22 particles with the Riesz repulsion 1/r⁹ in a periodic 3D cell

22 identical classical particles lie in a periodic cell of volume 22, which is a cube. They and their images interact by v(r) = 1/r⁹. Enclose e₀, the least value of the energy per particle e.

Bounds are rounded outwards (lower ones down, upper ones up). Gaps come from the printed bounds.

The edges are 2.802, 2.802, 2.802, and the wave exp(2πik·x) with indices (n₁ n₂ n₃) has k² = q/7.851, where q = n₁² + n₂² + n₃². Take Ewald's split v = s + w with s = ∫ exp(−τr²) τ^(7/2) dτ/Γ(9/2) over τ > π, and let a hat denote the Fourier transform. Then e = b + ½ Σ s(r) + ½ Σ m ŵ(k). The first sum is over a particle's partners and images, averaged over particles, and the second over k ≠ 0, with m = |Σ exp(2πik·x)|²/484. The constant is b = [ŵ(0) − w(0)]/2 = 0.8246. Both sums are nonnegative, so e₀ ≥ 0.82.

A Bravais lattice fits if its reciprocal basis has integer indices with determinant ±22. The best found are:
basis | q | first three r (partners) | ½ Σ s | ½ Σ m ŵ | e, at most
(2 2 0) (2 −1 −2) (3 −1 1) | 8, 9, 11 | 1.05 (2), 1.081 (2), 1.096 (2) | 1.326 | 0.244 | 2.395
(2 −1 −2) (1 2 2) (0 2 −2) | 9, 9, 8 | 1.027 (2), 1.05 (2), 1.081 (2) | 1.5245 | 0.2584 | 2.608
(2 −1 −1) (0 3 −1) (1 0 3) | 6, 10, 10 | 0.953 (2), 0.978 (2), 1.103 (2) | 2.438 | 0.336 | 3.60
(1 −1 −2) (2 −1 2) (1 3 0) | 6, 9, 10 | 0.927 (2), 0.953 (2), 1.202 (2) | 2.95 | 0.35 | 4.13
The best of 304 numerical descents is lower by 0.032. A particle's nearest partners average 1.64 at 1.03–1.06, 7.64 at 1.08–1.14, 0.73 at 1.16–1.17, 0.73 at 1.20, 0.73 at 1.26–1.27 and 0.36 at 1.29, and its verified energy gives e₀ ≤ 2.363.

Following Delsarte and Yudin, move a function g(x) = Σ g_k cos(2πk·x)/22 from the first sum to the second. Both stay nonnegative if g lies below s summed over images and g_k ≥ −ŵ(k), and the bound rises by [g₀ − g(0)]/2. Linear programs find g, and Taylor bounds on boxes prove the inequality. Gaps are relative to the 1.54 between b and the upper bound. Unused waves have g_k = 0, so their ½ Σ m ŵ is dropped, which is listed for the best trial on the same scale. The relaxed (dual) optimum can give an unused wave an impossible m ≤ −0.002, and the first with k² < 5.5 is named.
q up to | waves | lower bound | gap | dropped | violated | seconds
2 | 18 | 0.90 | 95% | 16% | m(1 1 1) = −0.64 | 0.1
5 | 56 | 1.647 | 46% | 15% | m(2 1 1) = −0.10 | 0.2
9 | 122 | 1.947 | 27% | 6.4% | m(4 0 0) = −0.074 | 0.4
19 | 364 | 2.152 | 14% | under 0.1% | m(3 3 2) = −0.037 | 0.6
27 | 618 | 2.164 | 13% | under 0.1% | m(5 2 2) = −0.064 | 1.0
38 | 1020 | 2.168 | 13% | under 0.1% | m(4 4 3) = −0.060 | 1.4
So 2.168 ≤ e₀ ≤ 2.363.

Some waves of the best certificate, with m averaged over those related by symmetry (uncertified; 0 means zero within the solvers' tolerance):
indices | number | q | k | ŵ | ŵ + g_k | m, relaxed | m, trial
(1 0 0) | 6 | 1 | 0.357 | 2.81 | 8.53 | 0 | 2×10⁻⁶
(1 1 0) | 12 | 2 | 0.505 | 1.65 | 5.25 | 0 | 9×10⁻⁵
(1 1 1) | 8 | 3 | 0.618 | 0.991 | 3.18 | 0 | 1×10⁻⁵
(2 0 0) | 6 | 4 | 0.714 | 0.603 | 1.79 | 0 | 0.0001
(2 1 0) | 24 | 5 | 0.798 | 0.371 | 0.998 | 0 | 0.00088
(2 1 1) | 24 | 6 | 0.874 | 0.230 | 0.491 | 0 | 0.00066
(2 2 0) | 12 | 8 | 1.009 | 0.0901 | 0.044 | 0 | 0.078
(2 2 1) | 24 | 9 | 1.071 | 0.0568 | 0 | 0.14 | 0.14
(3 0 0) | 6 | 9 | 1.071 | 0.0568 | 0 | 0.024 | 0.0098
(3 1 0) | 24 | 10 | 1.129 | 0.0359 | 0 | 0.15 | 0.11
(3 1 1) | 24 | 11 | 1.184 | 0.0228 | 0 | 0.14 | 0.13
(2 2 2) | 8 | 12 | 1.236 | 0.0145 | 0 | 0.22 | 0.018
(3 2 0) | 24 | 13 | 1.287 | 0.00927 | 0 | 0.053 | 0.060
Over all waves, and from unrounded values, the trial's ½ Σ (ŵ + g_k) m is 33% of the gap, with 11% from (2 2 0), and its pairs' s − g is the rest.

The infinite fcc crystal has e = 2.208. That lies within the enclosure, so no frustration is proved.